Ground-state conditions on ⟨X⟩ for the transverse-field Ising ferromagnet on the doubly decorated simple cubic lattice, J = (−1, −1), h = 2

Spins 1/2 with Pauli matrices X, Y, Z sit on the infinite simple cubic lattice with two extra sites in a row on every bond. Its 3D cell has seven sites (A, B1 to B6), and B2(−1,0,0) is B2 shifted by (−1,0,0) cells. Each cell's nine bonds form two symmetry classes:
class 1, J₁ = −1: A–B1, A–B2, A–B3, A–B4, A–B5, A–B6 (making six-arm stars)
class 2, J₂ = −1: B1–B2(−1,0,0), B3–B5(0,0,1), B4–B6(0,−1,0) (making dimers)
H = Σ J ZᵢZⱼ − h Σ Xᵢ counts each bond once, with h = 2. Bound x(A), the mean of ⟨X⟩ over the A sites, from both sides, for every periodic state that has the least energy per site, e.

Bounds and ranges are rounded outwards (lower ends down, upper ends up). Widths and percentages come from the printed numbers.

Let z₁, z₂ be the means of ⟨ZZ⟩ over each class and x(A), x(B) those of ⟨X⟩ over each letter's sites. Then e = −(6/7)z₁ − (3/7)z₂ − (2/7)x(A) − (12/7)x(B). A ground state is stationary, ⟨[H, O]⟩ = 0 for any local O. It is also stable, ⟨P†[H, P]⟩ ≥ 0, as no local operator P can lower its energy (Bratteli–Kishimoto–Robinson). Both conditions are linear in the state, so they survive averaging over symmetries.

Call A site 0 and its neighbours B1, B2, B3, B4, B5, B6 sites 1 to 6. Then
  [H, Z₀]/2i = 2Y₀
  [H, Y₀]/2i = −2Z₀ + X₀Z₁ + X₀Z₂ + X₀Z₃ + X₀Z₄ + X₀Z₅ + X₀Z₆
For P = aZ₀ + ibY₀, stability reads a²(2x(A)) + 2ab(2) + b²(2x(A) + 6z₁) ≥ 0 for all real a and b. So x(A) > 0 and, since |⟨ZZ⟩| ≤ 1, the determinant gives 2x(A)² + 6x(A) ≥ 2. That alone proves x(A) ≥ 0.302.
Stationarity of Y₀Z₁, with equivalent strings merged, is
  x(A) + 2⟨Y₀Y₁⟩ − 2z₁ + ⟨X₀Z₁Z₂⟩ + 4⟨X₀Z₁Z₃⟩ = 0.

Any state bounds e from above. These repeat a unit along the given cell vectors, perhaps with commuting or disjoint gates on top, so that interval arithmetic can evaluate them on the infinite lattice.
optimized unit | repeated by | e ≤
seven unentangled spins | (1,0,0) (0,1,0) (0,0,1) | −2.1141
seven spins with 9 commuting gates exp(−iθSᶻSᶻ), one a bond, in local axes | (1,0,0) (0,1,0) (0,0,1) | −2.1571
one 14-site cluster | (1,1,0) (1,0,1) (0,1,1) | −2.1493
one 14-site cluster joined by two 4-site and one 2-site gate | (1,0,0) (0,1,0) (0,0,2) | −2.1675

The matrix ⟨P†Q⟩ over any list of operators is positive semidefinite in every state. A ground state averaged over symmetries keeps its energy, so entries can be equated under translations and 48 point operations, and many vanish or coincide by spin symmetries and time reversal. Optimizing over the remaining entries, or moments, is a semidefinite program, whose dual certificate is verified in interval arithmetic. Lists are centred on A and B1, with 1 included, and reach is the sum of an operator's sites' distances from the centre, in bonds. This positivity uses X, Y, Z to reach 4 (147+87); H's own bond strings to reach 5 (18+18); other Pauli strings on bonds to reach 3 (96+64); products of spins two steps apart to reach 2 (189+63). Stability uses X, Y, Z to reach 3 (57+57); bond strings to reach 1 (54+18). The equations come from those short products O of two listed operators whose commutator needs no new moment. Each row minimizes and maximizes x(A), and also e where no trial energy is assumed.
row | constraints | moments | equations | x(A) | width, of the possible 2 | e | seconds for x(A)
1 | positivity, and e at most the unentangled state's | 1199 | 0 | 0.210 to 0.980 | 39% | ≥ −2.1784 | 6
2 | positivity, and e at most the best trial state's | 1199 | 0 | 0.522 to 0.868 | 17% | ≥ −2.1784 | 6
3 | positivity and stationarity, with no trial state | 1199 | 82 | −1.000 to 1.000 | 100% | −2.1773 to 2.1773 | 3
4 | row 3, and stability for P on one site | 1199 | 82 | 0.480 to 0.838 | 18% | −2.1773 to −2.0217 | 6
5 | row 3, and stability for sums of one-site operators | 1213 | 94 | 0.527 to 0.812 | 14% | −2.1773 to −2.1057 | 7
6 | row 5, with bond strings in those sums | 1301 | 130 | 0.658 to 0.804 | 7.3% | −2.1772 to −2.1622 | 10
7 | row 6 without stationarity | 1301 | 0 | 0.630 to 0.812 | 9.1% | −2.1784 to −2.1590 | 10
8 | row 6, and e at most the best trial state's | 1301 | 130 | 0.658 to 0.804 | 7.3% | ≥ −2.1772 | 11
9 | row 8 with longer lists | 3575 | 442 | 0.673 to 0.803* | 6.5% | ≥ −2.1748 | 99

A * marks a valid bound from a solve that stopped short. Row 9 takes X, Y, Z to reach 6 (291+315); H's own bond strings to reach 7 (48+28); other Pauli strings on bonds to reach 5 (144+144) for positivity and X, Y, Z to reach 4 (147+87); bond strings to reach 3 (108+72) for stability. The trial energy alone (row 2) leaves a window of 0.346, stability and stationarity alone (row 6) leave 0.146, and together (row 8) they leave 0.146. With no wavefunction at all, the conditions prove e ≤ −2.1622, which beats the unentangled state but not the best one.

The rows' certificates aren't printed. Row 9 gives the best lower bound on e, and a trial state the best upper one. So −2.1748 ≤ e ≤ −2.1675, which is 0.0534 to 0.0607 below the unentangled state's −2.1141. Quantum Monte Carlo on 1512 sites at temperature 1/10 gives an uncertified −2.1715 ± 0.0004.
The result is 0.673 ≤ x(A) ≤ 0.803, from row 9. The unentangled state has 0.492, which is ruled out, and the best trial state has 0.721. Row 8 also bounds other symmetry-averaged means:
mean | proved range
z₁ | 0.281 to 0.405
z₂ | 0.253 to 0.351
x(B) | 0.866 to 0.927
ZZ on A–B1(1,0,0) (2 steps apart) | 0.086 to 0.321
ZZ on A–A(1,0,0) (3 steps apart) | −0.019 to 0.451
ZZ on A–B1(0,1,0) (4 steps apart) | −0.025 to 0.298

At other fields, row 6 needs no trial state to give:
h | x(A) | e | width of e's range, relative to its lower end
0.5 | 0.086 to 0.348 | −1.3424 to −0.8493 | 37%
1 | 0.198 to 0.516 | −1.5125 to −1.2667 | 16%
1.5 | 0.377 to 0.681 | −1.7924 to −1.7052 | 4.9%
2.5 | 0.858 to 0.874 | −2.6343 to −2.6320 | 0.087%
3 | 0.910 to 0.914 | −3.1102 to −3.1096 | 0.019%
4 | 0.951 to 0.952 | −4.0816 to −4.0814 | 0.0049%